Ternary alloy on the triangular bilayer: how to share the energy among clusters

The infinite triangular bilayer consists of the integer points (x, y, z) with z = 0 or 1, with metric R² = x² + xy + y² + z². Each site holds an atom X, Y or Z. An X or Y has the energy −μ, and a pair of them has V, labelled by its symmetry class and species. Z has no energy.

class | R² | example | pairs per site
1 | 1 | (0,0,0) to (1,0,0), Δz = 0 | 3
1′ | 1 | (0,0,0) to (0,0,1), Δz = ±1 | 1/2

Bound the ground-state energy per site, E₀, for (V₁_XX, V₁_YY, V₁_XY, V₁′_XX, V₁′_YY, V₁′_XY, μ_X, μ_Y) = (4, 1, 2, 3, 1, −3, 11, 6), (4, 3, 2, 1, −1, 4, 10, 12) and (5, 3, 1, 4, 4, 1, 6, 11).

With θ and P the fractions of sites and of ordered pairs that hold those species, the energy per site is E = 3V₁_XX P₁_XX + 3V₁_YY P₁_YY + 6V₁_XY P₁_XY + (1/2)V₁′_XX P₁′_XX + (1/2)V₁′_YY P₁′_YY + V₁′_XY P₁′_XY − μ_X θ_X − μ_Y θ_Y. If a cluster's energy ε averages to E over its symmetry images, then E₀ ≥ min ε. Equal shares divide each coefficient by the number of such terms in the cluster. Optimized shares, from a linear program, move weight between terms that are congruent under the lattice's symmetries. Consistent marginals also allow differences of congruent products that are not in H, which average to zero too. Every bound is checked exactly on all states. The clusters need not be nested, and a site's letter also stands for its value.

sites | cluster | terms in θ_X, θ_Y, P₁_XX, P₁_YY, P₁_XY, P₁′_XX, P₁′_YY, P₁′_XY | states up to symmetry
4 | a (0,0,0), b (1,0,0), c (0,0,1), d (1,0,1) | 4, 4, 2, 2, 4, 2, 2, 4 | 27
6 | a (0,0,0), b (1,0,0), c (0,1,0), d (0,0,1), e (1,0,1), f (0,1,1) | 6, 6, 6, 6, 12, 3, 3, 6 | 92
8 | a (0,0,0), b (1,0,0), c (0,1,0), d (1,1,0), e (0,0,1), f (1,0,1), g (0,1,1), k (1,1,1) | 8, 8, 10, 10, 20, 4, 4, 8 | 1053

The 4-site cluster can be checked by hand. The table below lists its states up to symmetry, with their sums of the terms in θ_X, θ_Y, P₁_XX, P₁_YY, P₁_XY, P₁′_XX, P₁′_YY, P₁′_XY, and their energies.
For (4, 1, 2, 3, 1, −3, 11, 6), equal shares for (θ_X, θ_Y, P₁_XX, P₁_YY, P₁_XY, P₁′_XX, P₁′_YY, P₁′_XY) are (−11/4, −3/2, 6, 3/2, 3, 3/4, 1/4, −3/4), which gives ε₁ ≥ −11/2.
For (4, 3, 2, 1, −1, 4, 10, 12), equal shares are (−5/2, −3, 6, 9/2, 3, 1/4, −1/4, 1), which gives ε₂ ≥ −25/4.
For (5, 3, 1, 4, 4, 1, 6, 11), equal shares are (−3/2, −11/4, 15/2, 9/2, 3/2, 1, 1, 1/4), which gives ε₃ ≥ −11/2.

abcd | sums of its terms | 4ε₁ | 4ε₂ | 4ε₃
ZZZZ | 0, 0, 0, 0, 0, 0, 0, 0 | 0 | 0 | 0
ZZZX | 1, 0, 0, 0, 0, 0, 0, 0 | −11 | −10 | −6
ZZZY | 0, 1, 0, 0, 0, 0, 0, 0 | −6 | −12 | −11
ZZXX | 2, 0, 1, 0, 0, 0, 0, 0 | 2 | 4 | 18
ZZXY | 1, 1, 0, 0, 1, 0, 0, 0 | −5 | −10 | −11
ZZYY | 0, 2, 0, 1, 0, 0, 0, 0 | −6 | −6 | −4
ZXZX | 2, 0, 0, 0, 0, 1, 0, 0 | −19 | −19 | −8
ZXZY | 1, 1, 0, 0, 0, 0, 0, 1 | −20 | −18 | −16
ZXXZ | 2, 0, 0, 0, 0, 0, 0, 0 | −22 | −20 | −12
ZXXX | 3, 0, 1, 0, 0, 1, 0, 0 | −6 | −5 | 16
ZXXY | 2, 1, 0, 0, 1, 0, 0, 1 | −19 | −16 | −16
ZXYZ | 1, 1, 0, 0, 0, 0, 0, 0 | −17 | −22 | −17
ZXYX | 2, 1, 0, 0, 1, 1, 0, 0 | −13 | −19 | −13
ZXYY | 1, 2, 0, 1, 0, 0, 0, 1 | −20 | −12 | −9
ZYZY | 0, 2, 0, 0, 0, 0, 1, 0 | −11 | −25 | −18
ZYXX | 2, 1, 1, 0, 0, 0, 0, 1 | −7 | −4 | 8
ZYXY | 1, 2, 0, 0, 1, 0, 1, 0 | −10 | −23 | −18
ZYYZ | 0, 2, 0, 0, 0, 0, 0, 0 | −12 | −24 | −22
ZYYX | 1, 2, 0, 0, 1, 0, 0, 1 | −14 | −18 | −21
ZYYY | 0, 3, 0, 1, 0, 0, 1, 0 | −11 | −19 | −11
XXXX | 4, 0, 2, 0, 0, 2, 0, 0 | 10 | 10 | 44
XXXY | 3, 1, 1, 0, 1, 1, 0, 1 | −3 | −1 | 12
XXYY | 2, 2, 1, 1, 0, 0, 0, 2 | −10 | 6 | 16
XYXY | 2, 2, 0, 0, 2, 1, 1, 0 | −6 | −20 | −14
XYYX | 2, 2, 0, 0, 2, 0, 0, 2 | −16 | −12 | −20
XYYY | 1, 3, 0, 1, 1, 0, 1, 1 | −13 | −13 | −10
YYYY | 0, 4, 0, 2, 0, 0, 2, 0 | −10 | −14 | 0

For (4, 1, 2, 3, 1, −3, 11, 6), take species Y at (0,0,0), (1,0,1); species X at (1,0,0), (0,0,1); otherwise species Z, with periods (1,1,0), (−1,2,0) (6-site cell). Its moments (θ_X, θ_Y, P₁_XX, P₁_YY, P₁_XY, P₁′_XX, P₁′_YY, P₁′_XY) are (1/3, 1/3, 0, 0, 1/6, 0, 0, 1/3), so E₀ ≤ −14/3. The table gives a lowest state of each cluster under equal shares, and its lower bounds. Gaps, in brackets, are relative to the ordering energy (a uniformly random configuration’s energy minus this one’s), −25/9 + 14/3 = 17/9. Consistent marginals gain nothing over optimized shares on these clusters. An entry “same” repeats the bound to its left.

sites | lowest state | equal | optimized
4 | ZXXZ | −11/2 (44%) | same
6 | ZXYZYX | −14/3 | same
8 | XZZXYZXY | −207/40 (27%) | −14/3

So E₀ = −14/3. On 8 sites equal shares pick XZZXYZXY, which, averaged over the cluster's symmetries, gives ⟨bˣ⟩ = 1/4 but ⟨aˣ⟩ = 1/2 (aˣ is 1 if a holds X, and otherwise 0), although these are congruent.

For (4, 3, 2, 1, −1, 4, 10, 12), take species Y at (0,0,0), (0,0,1); species X at (1,0,0), (0,1,1); otherwise species Z, with periods (1,1,0), (−1,2,0) (6-site cell). Its moments are (1/3, 1/3, 0, 0, 1/6, 0, 1/3, 0), so E₀ ≤ −11/2. Gaps, in brackets, are relative to the ordering energy, −29/9 + 11/2 = 41/18. Consistent marginals gain nothing over optimized shares on these clusters.

sites | lowest state | equal | optimized
4 | ZYZY | −25/4 (33%) | same
6 | ZXYXZY | −11/2 | same
8 | YZXYYXZY | −127/20 (37%) | −11/2

So E₀ = −11/2. On 8 sites equal shares pick YZXYYXZY, which gives ⟨bʸfʸ⟩ = 0 but ⟨aʸeʸ⟩ = 1.

For (5, 3, 1, 4, 4, 1, 6, 11), take species Y where x − y − z ≡ 0 mod 3; species X for 2; otherwise species Z (6-site cell). Its moments are (1/3, 1/3, 0, 0, 1/6, 0, 0, 1/6), so E₀ ≤ −9/2. Gaps, in brackets, are relative to the ordering energy, −16/9 + 9/2 = 49/18. Consistent marginals gain nothing over optimized shares on these clusters.

sites | lowest state | equal | optimized
4 | ZYYZ | −11/2 (37%) | same
6 | ZXYXYZ | −9/2 | same
8 | XZYXYXZY | −197/40 (16%) | −9/2

So E₀ = −9/2. On 8 sites equal shares pick XZYXYXZY, which gives ⟨bʸfˣ⟩ = 0 but ⟨aʸeˣ⟩ = 1/2.

The linear programs for the two largest clusters took 0.04 s on 6 sites and 0.5 s on 8 sites.